Two-electron density-matrix bounds for NaBr at 5 Å, (8e, 8o)

The bond is stretched from 2.50 to 5 Å. H is the Coulomb Hamiltonian of 8 electrons in the 8 natural orbitals of a ¹A₁ CASSCF/cc-pVDZ solution, with 19 inner orbitals (10 a₁, 1 a₂, 4 b₁, 4 b₂) kept full. This finite model is defined by its integrals in double precision, and its lower bounds say nothing about the continuum.

Orbitals (C2v labels; outer means beyond the valence shells):
1 (a₁): Br 4sσ
2 (b₁), 3 (b₂): Br 4pπ
4 (a₁): Br 4pσ
5 (a₁): outer Br dσ
6 (b₁), 7 (b₂): outer Br dπ
8 (a₁): outer Br dδ

The determinant Φ with occupations |22220000⟩ lies at −2734.2269 hartree. E is H's lowest singlet eigenvalue, in millihartree (mEh) from there, and −E will be called the correlation energy. How closely does each positivity condition bound E, and what does it forbid?

Energy bounds are rounded outwards (lower ones down, upper ones up). The gaps and percentages that follow come from the printed numbers, and are rounded down where marked ≥.

⟨H⟩ is linear in the one- and two-electron density matrices (the moments), so its minimum under conditions that every state obeys is a lower bound, here certified in interval arithmetic. The minimizing moments are called the optimum. With annihilators a, occupations n = a†a and their total N, ⟨B†B⟩ ≥ 0 for any linear combination B of monomials aa (D), a†a† (Q) or a†a (G). For aaa (T1) or a†aa (T2), the three-electron terms cancel in ⟨B†B + BB†⟩ ≥ 0. The moments are spin-invariant, and obey the sum rules ⟨X(N − 8)⟩ = ⟨XS_z⟩ = 0 for X = 1 or a†a. So the 8 electrons form 10 singlet and 18 triplet pairs, as do the 8 holes. The 352 distinct moments fill blocks of these sizes.
operators | A₁ | A₂ | B₁ | B₂
D, Q, spin 0 | 16 | 4 | 8 | 8
D, Q, spin 1 | 8 | 4 | 8 | 8
G, spin 0 | 24 | 8 | 16 | 16
G, spin 1 | 24 | 8 | 16 | 16
T1, spin 1/2 | 52 | 32 | 42 | 42
T1, spin 3/2 | 12 | 16 | 14 | 14
T2, spin 1/2 | 160 | 96 | 128 | 128
T2, spin 3/2 | 64 | 48 | 56 | 56

H couples Φ by V = 128 mEh to a function with occupations |21211100⟩ that lies Δ = 1849 above it, so those two alone reach about Δ/2 − √(V² + Δ²/4) = −8.8. Full CI (492 ¹A₁ functions) gives a state Ψ with the leading weights |22220000⟩ 0.973, |21211100⟩ 0.0032, |22111010⟩ 0.0032, |21210101⟩ 0.0022, |22110011⟩ 0.0022, |22202000⟩ 0.0022 and occupations 1.998, 1.984, 1.984, 1.979, 0.014, 0.013, 0.013, 0.013. Ψ proves E ≤ −56.0021 and is numerically exact, so a lower bound's gap to that is its own slack. Among cheaper upper bounds, CISD (51 functions) gives −54.79, CISDT (159 functions) gives −55.10 and CISDTQ (333 functions) gives −55.9936.

In the ladder, Pauli caps each spin orbital at one electron. An eigenvalue is the least value of a condition's mean square over B with coefficients of norm 1, and the last column has those below −10⁻⁵ of the next two conditions, at each optimum.
conditions | E ≥ | gap | gap over −E | seconds | eigenvalues
D | −3292 | 3235.9979 | 5778% | 0.06 | Q −1.9, G −6.2
D+Pauli | −1996 | 1939.9979 | 3464% | 0.06 | Q −1.0, G −3.3
DQ | −282 | 225.9979 | 404% | 0.08 | G −0.47, T1 −0.11
DG | −77.0 | 20.9979 | 37% | 0.1 | Q −0.021, T1 −0.016
DQG | −67.77 | 11.7679 | 21% | 0.1 | T1 −0.0051, T2 −0.0084
DQG+T1 | −59.45 | 3.4479 | 6.2% | 0.3 | T2 −0.0016
DQG+T2 | −56.1244 | 0.1223 | 0.22% | 1.7 | –
DQG+T1+T2 | −56.1242 | 0.1221 | 0.22% | 2.0 | –

D alone lets orbital 1 [Br 4sσ] hold 3.80 electrons, and Pauli closes 40% of the D gap.

The D+Pauli optimum violates Q, for example on orbitals 1 [Br 4sσ] and 4 [Br 4pσ]. Take B₁ = a†₄↑a†₄↓ and B₂ = a†₁↑a†₁↓.
rounded mean of | Ψ | D+Pauli
B₁†B₁ = (1−n₄↑)(1−n₄↓) = 1 − n₄↑ − n₄↓ + n₄↑n₄↓ | 0.005 | 1.422
B₂†B₂ = (1−n₁↑)(1−n₁↓) = 1 − n₁↑ − n₁↓ + n₁↑n₁↓ | 0.001 | 1.362
B₁†B₂ = a₄↓a₄↑a†₁↑a†₁↓ = a†₁↑a†₁↓a₄↓a₄↑ | 0.002 | −2.391
In the last column the cross term's size exceeds the Cauchy–Schwarz limit √(1.422×1.362) = 1.392. For B = B₁ + B₂, ⟨B†B⟩ = 1.422 + 1.362 − 2×2.391 = −1.998, against 0.010 in Ψ. In all, Q closes 88% of the D+Pauli gap. Imposing this 2×2 block alone gives E ≥ −1947, or 2.9% of the gain from Q. All of Q on these 2 orbitals gives E ≥ −1814, or 11% of that gain.

The DQ optimum violates G, for example on orbitals 5 [outer Br dσ] and 6 [outer Br dπ]. Take B₁ = a†₆↓a₅↓ and B₂ = a†₅↑a₆↑.
rounded mean of | Ψ | DQ
B₁†B₁ = n₅↓(1−n₆↓) = n₅↓ − n₅↓n₆↓ | 0.006 | 0.001
B₂†B₂ = (1−n₅↑)n₆↑ = n₆↑ − n₅↑n₆↑ | 0.006 | 0.001
B₁†B₂ = a†₅↓a₆↓a†₅↑a₆↑ = a†₅↑a†₅↓a₆↓a₆↑ | 0.003 | 0.039
In the last column the cross term's size exceeds the Cauchy–Schwarz limit √(0.001×0.001) = 0.001. For B = B₁ − B₂, ⟨B†B⟩ = 0.001 + 0.001 − 2×0.039 = −0.076, against 0.006 in Ψ. In all, G closes 95% of the DQ gap. Imposing this 2×2 block alone gives E ≥ −276, or 2.8% of the gain from G. All of G on these 2 orbitals gives E ≥ −274, or 3.7% of that gain.

The DG optimum violates Q, for example on orbitals 2, 3 [Br 4pπ] and 8 [outer Br dδ]. Take B₁ = a†₈↑a†₈↓, B₂ = a†₃↑a†₃↓ and B₃ = a†₂↑a†₂↓.
rounded mean of | Ψ | DG
B₁†B₁ = (1−n₈↑)(1−n₈↓) = 1 − n₈↑ − n₈↓ + n₈↑n₈↓ | 0.9906 | 0.9897
B₂†B₂ = (1−n₃↑)(1−n₃↓) = 1 − n₃↑ − n₃↓ + n₃↑n₃↓ | 0.0041 | 0.0069
B₃†B₃ = (1−n₂↑)(1−n₂↓) = 1 − n₂↑ − n₂↓ + n₂↑n₂↓ | 0.0041 | 0.0069
B₁†B₂ = a₈↓a₈↑a†₃↑a†₃↓ = a†₃↑a†₃↓a₈↓a₈↑ | −0.0390 | −0.0569
B₁†B₃ = a₈↓a₈↑a†₂↑a†₂↓ = a†₂↑a†₂↓a₈↓a₈↑ | −0.0390 | −0.0569
B₂†B₃ = a₃↓a₃↑a†₂↑a†₂↓ = a†₂↑a†₂↓a₃↓a₃↑ | 0.0013 | −0.0055
For B = B₁ + 6B₂ + 6B₃, the last column gives ⟨B†B⟩ = 0.9897 + 36×0.0069 + 36×0.0069 − 12×0.0569 − 12×0.0569 − 72×0.0055 = −0.2751, against 0.4434 in Ψ. In all, Q closes 44% of the DG gap. Imposing this 3×3 block alone gives E ≥ −76.7, or 3.3% of the gain from Q. All of Q on these 3 orbitals gives E ≥ −76.7, or 3.3% of that gain.

The DQG optimum violates T1, for example on orbitals 2, 3 [Br 4pπ] and 8 [outer Br dδ]. For B = a₈↑a₃↑a₂↑ (braces are anticommutators), {B†, B} = n₂↑n₃↑n₈↑ + (1−n₂↑)(1−n₃↑)(1−n₈↑) = 1 − n₂↑ − n₃↑ − n₈↑ + n₂↑n₃↑ + n₂↑n₈↑ + n₃↑n₈↑ has the mean 0.001 in Ψ, but −0.002 in that optimum. In all, T1 closes 71% of the DQG gap. Imposing this inequality alone gives E ≥ −67.37, or 4.8% of the gain from T1. All of T1 on these 3 orbitals gives E ≥ −67.37, or 4.8% of that gain.

The DQG optimum violates T2, for example on orbitals 2 [Br 4pπ], 4 [Br 4pσ], 6 [outer Br dπ] and 8 [outer Br dδ]. Take B₁ = a†₈↓a₆↓a₂↑ and B₂ = a†₈↓a₈↑a₄↓.
rounded mean of | Ψ | DQG
{B₁†, B₁} = n₂↑n₆↓(1−n₈↓) + (1−n₂↑)(1−n₆↓)n₈↓ = n₈↓ + n₂↑n₆↓ − n₂↑n₈↓ − n₆↓n₈↓ | 0.0061 | 0.0059
{B₂†, B₂} = n₄↓n₈↑(1−n₈↓) + (1−n₄↓)(1−n₈↑)n₈↓ | 0.0025 | −0.0002
{B₁†, B₂} = [(1−n₈↓) + n₈↓]a†₂↑a†₆↓a₈↑a₄↓ = a†₂↑a†₆↓a₈↑a₄↓ | 0.0021 | 0.0031
The last column's −0.0002 for B₂ is already impossible, and the cross term makes it worse. For B = B₁ − 2B₂, ⟨B†B + BB†⟩ = 0.0059 − 4×0.0002 − 4×0.0031 = −0.0073, against 0.0077 in Ψ. In all, T2 closes 99% of the DQG gap. Imposing this 2×2 block alone gives E ≥ −67.56, or 1.8% of the gain from T2. All of T2 on these 4 orbitals gives E ≥ −66.81, or 8.2% of that gain.

The DQG+T1 optimum violates T2, for example on orbitals 1 [Br 4sσ] and 4 [Br 4pσ]. For B = a†₁↓a₄↓a₁↑, {B†, B} = n₁↑(1−n₁↓)n₄↓ + (1−n₁↑)n₁↓(1−n₄↓) = n₁↓ − n₁↑n₁↓ + n₁↑n₄↓ − n₁↓n₄↓ has the mean 0.00007 in Ψ, but −0.00009 in that optimum. In all, T2 closes 96% of the DQG+T1 gap. Imposing this inequality alone gives E ≥ −59.43, or 0.6% of the gain from T2. All of T2 on these 2 orbitals gives E ≥ −59.43, or 0.6% of that gain.

The optima's moments, here and above, are uncertified. In this selection, n with no arrow counts both spins, and S is an orbital's spin.
rounded mean of | Ψ | DQG+T1+T2 | DQG+T1 | DQG | DQ
n₁ | 1.998 | 1.998 | 1.997 | 1.995 | 1.972
n₂, n₃ | 1.984 | 1.984 | 1.983 | 1.981 | 1.908
n₄ | 1.979 | 1.979 | 1.979 | 1.978 | 1.926
n₅ | 0.014 | 0.014 | 0.015 | 0.017 | 0.074
n₆, n₇ | 0.013 | 0.014 | 0.015 | 0.017 | 0.074
n₈ | 0.013 | 0.013 | 0.013 | 0.015 | 0.063
a†₅↑a†₅↓a₄↓a₄↑ | −0.047 | −0.047 | −0.051 | −0.058 | −0.188
a†₈↑a†₈↓a₂↓a₂↑ | −0.039 | −0.039 | −0.042 | −0.053 | −0.119
a†₆↑a†₆↓a₂↓a₂↑ | −0.038 | −0.038 | −0.042 | −0.046 | −0.171
S₄·S₅ | −0.005 | −0.005 | −0.005 | −0.004 | 0.000

So −56.1242 ≤ E ≤ −56.0021. CISD provably holds at least 54.79/67.77 ≥ 80.8% of the correlation energy by DQG, and 54.79/56.1242 ≥ 97.6% by DQG+T1+T2.